Weighted clusters for the spin-1/2 Heisenberg model on a modulated simple cubic lattice, J = (0.4, 0.2, 1, 0.5)

Spins 1/2 sit on an infinite simple cubic lattice with a periodic pattern of couplings. Its 3D cell has four sites (A1, A2, B1, B2), and A1(1,0,0) is A1 shifted by (1,0,0) cells. Each cell's twelve bonds form four symmetry classes:
class 1, J₁ = 0.4: A1–A1(1,0,0), A2–A2(0,1,0) (making chains)
class 2, J₂ = 0.2: B1–B1(1,0,0), B1–B1(0,1,0), B2–B2(1,0,0), B2–B2(0,1,0) (making sheets)
class 3, J₃ = 1: A1–A1(0,1,0), A2–A2(1,0,0) (making chains)
class 4, J₄ = 0.5: A1–B1, A1–B2, A2–B1, A2–B2(0,0,1) (making chains)
H = Σ J Sᵢ·Sⱼ counts each bond once, with ħ = 1. Bound the ground-state energy per site, e.

Bounds are rounded outwards (lower ones down, upper ones up). Unless stated otherwise, gaps and percentages come from the printed numbers.

Let c₁, c₂, c₃, c₄ be the means of ⟨S·S⟩ over each class. Then e = 0.2 c₁ + 0.2 c₂ + 0.5 c₃ + 0.5 c₄. Adding angular momenta shows 2c₃ + 2c₄ ≥ −3/2 on a four-arm star (A1, B1, B2, A1(0,1,0), A1(0,−1,0)), 4c₂ ≥ −3/2 on a four-arm star (B1, B1(1,0,0), B1(−1,0,0), B1(0,1,0), B1(0,−1,0)) and 2c₁ + 2c₃ + 2c₄ ≥ −2 on a six-arm star (A1, B1, B2, A1(1,0,0), A1(−1,0,0), A1(0,1,0), A1(0,−1,0)). Multiplying by 0.15, 0.05 and 0.1 and summing gives e ≥ −0.5000.

Any state bounds e from above. These repeat a unit along the given cell vectors, perhaps with commuting or disjoint gates on top, so that interval arithmetic can evaluate them on the infinite lattice.
optimized unit | repeated by | e ≤
eight unentangled spins | (1,1,0) (1,−1,0) (0,0,1) | −0.35 + 10⁻⁶
eight spins with 24 commuting gates exp(−iθSᶻSᶻ), one a bond, in local axes | (1,1,0) (1,−1,0) (0,0,1) | −0.4235
one 16-site cluster | (2,−2,0) (1,1,0) (0,0,1) | −0.3993
one 16-site cluster joined by four 4-site gates | (2,0,0) (1,1,−1) (0,2,0) | −0.4268

For Anderson's cluster bound, spread one cell's total couplings, 0.8 for c₁, 0.8 for c₂, 2 for c₃ and 2 for c₄, over the matching terms in a cluster, to make an operator W. Averaged over its symmetry copies, ⟨W⟩ = 4e in the ground state, so e ≥ λ/4 for its lowest eigenvalue λ. The weights can be tuned, and other terms added with weights that cancel over equivalent places, since neither changes that average. These are six of 50 clusters tried with tuned weights, each the best trade-off of bound and simplicity in its size range, except V, picked as a weaker contrast:
I, a class-4 bond with four of its ten neighbours: A1, B1, A1(−1,0,0), B1(−1,0,0), A1(0,1,0), A1(0,−1,0)
II, a class-4 bond with seven of its ten neighbours: A1, B1, B2, A1(1,0,0), A1(−1,0,0), B1(1,0,0), B1(−1,0,0), A1(0,1,0), A1(0,−1,0)
III, a class-4 bond with nine of its ten neighbours: A1, B1, B2, A1(0,1,0), A1(0,−1,0), B1(0,1,0), B1(0,−1,0), A1(1,0,0), A1(−1,0,0), B1(1,0,0), B1(−1,0,0)
IV, a class-4 bond with its ten neighbours and one further site: A1, B1, A2, B2, A1(0,1,0), A1(0,−1,0), B1(0,1,0), B1(0,−1,0), A1(1,0,0), A1(−1,0,0), B1(1,0,0), B1(−1,0,0), A2(0,0,−1)
V, A1 with its six neighbours and six further sites: A1, A1(0,1,0), A1(0,−1,0), A1(1,0,0), A1(−1,0,0), B1, B2, A1(0,2,0), A1(0,−2,0), B1(0,1,0), B1(0,−1,0), B2(0,1,0), B2(0,−1,0)
VI, a class-4 bond with its ten neighbours and three further sites: A1, B1, A2, B2, A1(0,1,0), A1(0,−1,0), B1(0,1,0), B1(0,−1,0), A1(1,0,0), A1(−1,0,0), B1(1,0,0), B1(−1,0,0), A2(0,0,−1), A2(1,0,0), A2(−1,0,0)

The table has certified lower bounds on e, with the number of free weights in brackets. The gap is from a row's best bound to the best trial state's energy, relative to that energy's magnitude, 0.4268.
cluster | sites | bonds by class | equal weights | tuned weights | added pair terms | added four-site terms | gap | seconds
I | 6 | 1+1+2+2 | −0.5691 | −0.5532 (1) | −0.5532 (2) | none free | 30% | <0.1
II | 9 | 2+2+2+4 | −0.5386 | −0.4928 (2) | −0.4891 (5) | −0.4891 (19) | 15% | 0.2
III | 11 | 2+4+2+6 | −0.5418 | −0.4810 (4) | −0.4798 (10) | −0.4798 (26) | 12% | 0.7
IV | 13 | 2+4+2+8 | −0.5449 | −0.4766 (6) | −0.4722 (19) | not run | 11% | 2
V | 13 | 2+4+4+6 | −0.5097 | −0.4834 (2) | −0.4806 (7) | −0.4803 (55) | 13% | 2
VI | 15 | 2+4+4+10 | −0.5370 | −0.4742 (8) | −0.4649 (28) | not run | 8.9% | 29
On VI, tuned weights close 57% of the gap from −0.5370 and added pair terms 8.4%.

Number the sites of IV from 1 to 13. Each row's terms share its weight evenly.
for | terms | equal weight | mean in a ground state of that W | tuned weight
c₁ | 1–9, 1–10 | 0.8 | −0.194 | 0.8
c₂ | 2–7, 2–8 | 0.4 | −0.343 | 0.4
c₂ | 2–11, 2–12 | 0.4 | −0.245 | 0.4
c₃ | 1–5, 1–6 | 2 | −0.452 | 2
c₄ | 1–2 | 0.25 | −0.195 | 0.96
c₄ | 1–4 | 0.25 | −0.094 | 0.77
c₄ | 2–3 | 0.25 | −0.399 | 0.19
c₄ | 4–13 | 0.25 | −0.730 | 0.04
c₄ | 5–7, 6–8 | 0.5 | −0.429 | 0.05
c₄ | 9–11, 10–12 | 0.5 | −0.633 | −0.01
Equal weights let c₄ be −0.730 on 4–13 but −0.094 on the equivalent 1–4. Tuning gives these two terms the weights 0.040 and 0.77, and both means become −0.327 in a mixture of the tuned W's lowest states. For total Sᶻ = 1/2, 3/2, 5/2, 7/2, 9/2, W's lowest levels are −1.9061, −1.8850, −1.8463, −1.7828, −1.6774, and no other sector goes below the least of them. With these rounded weights, interval Cholesky factorization proves W ≥ −1.9061, so e ≥ −0.4766.

That optimum still tells apart operators that the lattice makes equivalent. Added terms equalize the sets (a), (b) and (c) in turn, each the best of up to four tried, using seven of the 13 further free weights.
set | added terms | mean just before its turn | weight
(a) | S·S on 2–13 | −0.202 | 0.08
(a) | S·S on 3–4 | −0.310 | −0.08
(b) | S·S on 1–7, 1–8 | 0.235 | −0.69
(b) | S·S on 2–5, 2–6 | 0.247 | 0.63
(b) | S·S on 3–11, 3–12 | 0.246 | −0.23
(b) | S·S on 4–5, 4–6 | 0.246 | 0.29
(c) | S·S on 1–11, 1–12 | 0.227 | −0.41
(c) | S·S on 2–9, 2–10 | 0.244 | 0.3
(c) | S·S on 3–7, 3–8 | 0.233 | −0.01
(c) | S·S on 4–9, 4–10 | 0.241 | 0.12
The ten earlier weights are now 0.8, 0.4, 0.4, 2, 0.99, 0.76, 0.21, 0.02, 0.01, 0.01. With this rounding, W ≥ −1.8938, so e ≥ −0.4735, a gain of 0.0031. With unrounded weights, the three steps bring 28%, 38% and 34% of the gain. The table's −0.4722 comes from a separate certificate, with all 19 free weights tuned to seven decimals.

The best lower bound is the table's entry for VI with added pair terms, whose certificate isn't printed. So −0.4649 ≤ e ≤ −0.4268, which is 0.0768 to 0.1149 below the unentangled state's −0.35. Quantum Monte Carlo on 1600 sites at temperature 1/40 gives an uncertified −0.4324 ± 0.0002, 85% of the way from the lower bound to the upper.
uncertified mean | optimum of cluster VI | best trial state | difference × coefficient in e
c₁ | −0.2400 | −0.2206 | 0.0039
c₂ | −0.3180 | −0.2698 | 0.0096
c₃ | −0.3946 | −0.3516 | 0.0215
c₄ | −0.3118 | −0.3058 | 0.0030
The last column adds up to 0.0380, which differs from cluster VI's gap of 0.0381 owing to rounding.

Retuning cluster IV, without added terms, at other values of J₄ gives these bounds, beside its uncertified means:
J₄ | e ≥ | c₁ | c₂ | c₃ | c₄
−0.1 | −0.3652 | −0.24 | −0.36 | −0.46 | 0.15
0.1 | −0.3680 | −0.24 | −0.37 | −0.46 | −0.18
0.3 | −0.4160 | −0.25 | −0.35 | −0.43 | −0.28
0.7 | −0.5457 | −0.24 | −0.31 | −0.36 | −0.36
0.9 | −0.6209 | −0.23 | −0.29 | −0.34 | −0.39
1.3 | −0.7828 | −0.21 | −0.25 | −0.29 | −0.42
Used as a trial state at another J₄, the original ground state has energy e + (c₄)(J₄ − 0.5), which can't be below that row's bound. Since e ≤ −0.4268, J₄ = 1.3 gives c₄ ≥ (−0.7828 + 0.4268)/0.8 ≥ −0.445 and J₄ = 0.1 gives c₄ ≤ (−0.3680 + 0.4268)/(−0.4) ≤ −0.147.